Weighted clusters for a compass–Γ-type model on a five-coordinated cubic net, K = (1, 1), Γ = −0.3

Spins 1/2 with Pauli matrices σ = (X, Y, Z) sit on an infinite five-coordinated cubic net. Its 3D cell has six sites (A1 to A6), and A3(−1,0,−1) is A3 shifted by (−1,0,−1) cells. Each cell's 15 bonds form two symmetry classes:
class 1, K₁ = 1: x-bonds A1–A3(−1,0,−1), A2–A4, A5–A6 (making dimers)
class 2, K₂ = 1: y-bonds A1–A2, A1–A4, A1–A5(−1,−1,−1), A1–A6(0,0,−1), A2–A3, A2–A5(0,−1,−1), A2–A6(0,−1,−1), A3–A4, A3–A5(0,−1,0), A3–A6(1,0,0), A4–A5, A4–A6 (making a connected net)
H = Σ K σᵞᵢσᵞⱼ + Γ Σ (σᵅᵢσᵝⱼ + σᵝᵢσᵅⱼ) counts each bond once, with Γ = −0.3. Here γ is the bond's own axis, and α and β are the other two. Bound the ground-state energy per site, e.

Bounds are rounded outwards (lower ones down, upper ones up). Gaps and percentages come from the printed numbers.

Let k₁, k₂ be the means of ⟨σᵞσᵞ⟩ over each class and g₁, g₂ those of ⟨σᵅσᵝ + σᵝσᵅ⟩ over each class. Then e = 0.5 k₁ + 2k₂ − 0.15 g₁ − 0.6 g₂. One bond is diagonal in Bell states, with levels −1, −1, 1.6, 0.4. Term by term, e ≥ −(5/2) × 1 = −2.5000.

Any state bounds e from above. These repeat a unit along the given cell vectors, perhaps with commuting or disjoint gates on top, so that interval arithmetic can evaluate them on the infinite lattice.
optimized unit | repeated by | e ≤
twelve unentangled spins | (1,1,0) (1,0,1) (0,1,1) | −2.0120
twelve spins with 30 commuting gates exp(−iθSᶻSᶻ), one a bond, in local axes | (1,1,0) (1,0,1) (0,1,1) | −2.0408
two 12-site clusters | (1,2,1) (1,0,1) (1,0,−1) | −2.0312
two 12-site clusters joined by six 4-site gates | (1,2,1) (1,0,1) (1,0,−1) | −2.0410

For Anderson's cluster bound, spread one cell's total couplings, 3 for k₁, 12 for k₂, −0.9 for g₁ and −3.6 for g₂, over the matching terms in a cluster, to make an operator W. Averaged over its symmetry copies, ⟨W⟩ = 6e in the ground state, so e ≥ λ/6 for its lowest eigenvalue λ. The weights can be tuned, and other terms added with weights that cancel over equivalent places, since neither changes that average. These are five of 38 clusters tried with tuned weights, each the best trade-off of bound and simplicity in its size range, except II, picked as a weaker contrast:
I, a class-2 bond with three of its seven neighbours: A1, A2, A4, A5(0,−1,−1), A6(0,−1,−1)
II, a class-1 bond with two of its six neighbours and two further sites: A1, A3(−1,0,−1), A6(0,0,−1), A5(−1,−1,−1), A5(0,0,−1), A6(−1,−1,−1)
III, A1 with two of its five neighbours and four further sites: A1, A2, A4, A5, A6, A5(0,−1,−1), A6(0,−1,−1)
IV, a class-1 bond with its six neighbours: A1, A3(−1,0,−1), A6(0,0,−1), A5(−1,−1,−1), A2, A4, A2(−1,0,−1), A4(−1,0,−1)
V, a class-1 bond with its six neighbours and two further sites: A1, A3(−1,0,−1), A6(0,0,−1), A5(−1,−1,−1), A2, A4, A2(−1,0,−1), A4(−1,0,−1), A3, A1(−1,0,−1)

The table has certified lower bounds on e, with the number of free weights in brackets. The gap is from a row's best bound to the best trial state's energy, relative to that energy's magnitude, 2.0410.
cluster | sites | bonds by class | equal weights | tuned weights | added pair terms | added four-site terms | gap | seconds
I | 5 | 2+4 | −2.0625 | −2.0517 (6) | −2.0454 (30) | none free | 0.22% | 0.3
II | 6 | 3+4 | −2.1266 | −2.0618 (2) | −2.0453 (10) | none free | 0.21% | 0.5
III | 7 | 3+6 | −2.0618 | −2.0445 (4) | −2.0421 (17) | not run | 0.054% | 0.3
IV | 8 | 3+8 | −2.0755 | −2.0444 (4) | −2.0421 (17) | not run | 0.054% | 0.9
V | 10 | 3+12 | −2.0656 | −2.0444 (6) | −2.0414 (36) | not run | 0.020% | 9
On V, tuned weights close 86% of the gap from −2.0656 and added pair terms 12%.

Number the sites of III from 1 to 7. Each row's terms share its weight evenly.
for | terms | equal weight | mean in a ground state of that W | tuned weight
k₁ | 2–3 | 1 | −0.087 | 1.6
k₁ | 4–5, 6–7 | 2 | −0.239 | 1.4
k₂ | 1–2, 1–3 | 4 | −0.993 | 0.7
k₂ | 2–6, 2–7, 3–4, 3–5 | 8 | −0.958 | 11.3
g₁ | 2–3 | −0.3 | 0.097 | −0.4
g₁ | 4–5, 6–7 | −0.6 | 0.183 | −0.5
g₂ | 1–2, 1–3 | −1.2 | 0.002 | −0.6
g₂ | 2–6, 2–7, 3–4, 3–5 | −2.4 | 0.011 | −3
Equal weights let k₁ be −0.239 on 4–5 but −0.087 on the equivalent 2–3. Tuning gives these two terms the weights 0.70 and 1.6, and both means become −0.134 in a mixture of the tuned W's lowest states. With these rounded weights, interval Cholesky factorization proves W ≥ −12.2666, so e ≥ −2.0445.

The best lower bound is the table's entry for V with added pair terms, whose certificate isn't printed. So −2.0414 ≤ e ≤ −2.0410. Diagonalizing 12 sites with periods (1,1,0) (1,0,1) (0,1,1) gives an uncertified −2.0408, which the upper bound rules out for the infinite lattice.

Retuning cluster IV, without added terms, at other values of Γ gives these bounds, beside its uncertified means:
Γ | e ≥ | k₁ | k₂ | g₁ | g₂
−0.9 | −2.2156 | −0.03 | −0.78 | 0.62 | 0.19
−0.7 | −2.1178 | −0.12 | −0.91 | 0.40 | 0.07
−0.5 | −2.0693 | −0.14 | −0.96 | 0.25 | 0.02
−0.1 | −2.0334 | −0.13 | −0.98 | 0.05 | 0.002
0.1 | −2.0334 | −0.13 | −0.98 | −0.05 | −0.002
0.5 | −2.0693 | −0.14 | −0.96 | −0.25 | −0.02
Used as a trial state at another Γ, the original ground state has energy e + (0.5 g₁ + 2g₂)(Γ + 0.3), which can't be below that row's bound. Since e ≤ −2.0410, Γ = −0.1 gives 0.5 g₁ + 2g₂ ≥ (−2.0334 + 2.0410)/0.2 ≥ 0.038 and Γ = −0.5 gives 0.5 g₁ + 2g₂ ≤ (−2.0693 + 2.0410)/(−0.2) ≤ 0.142.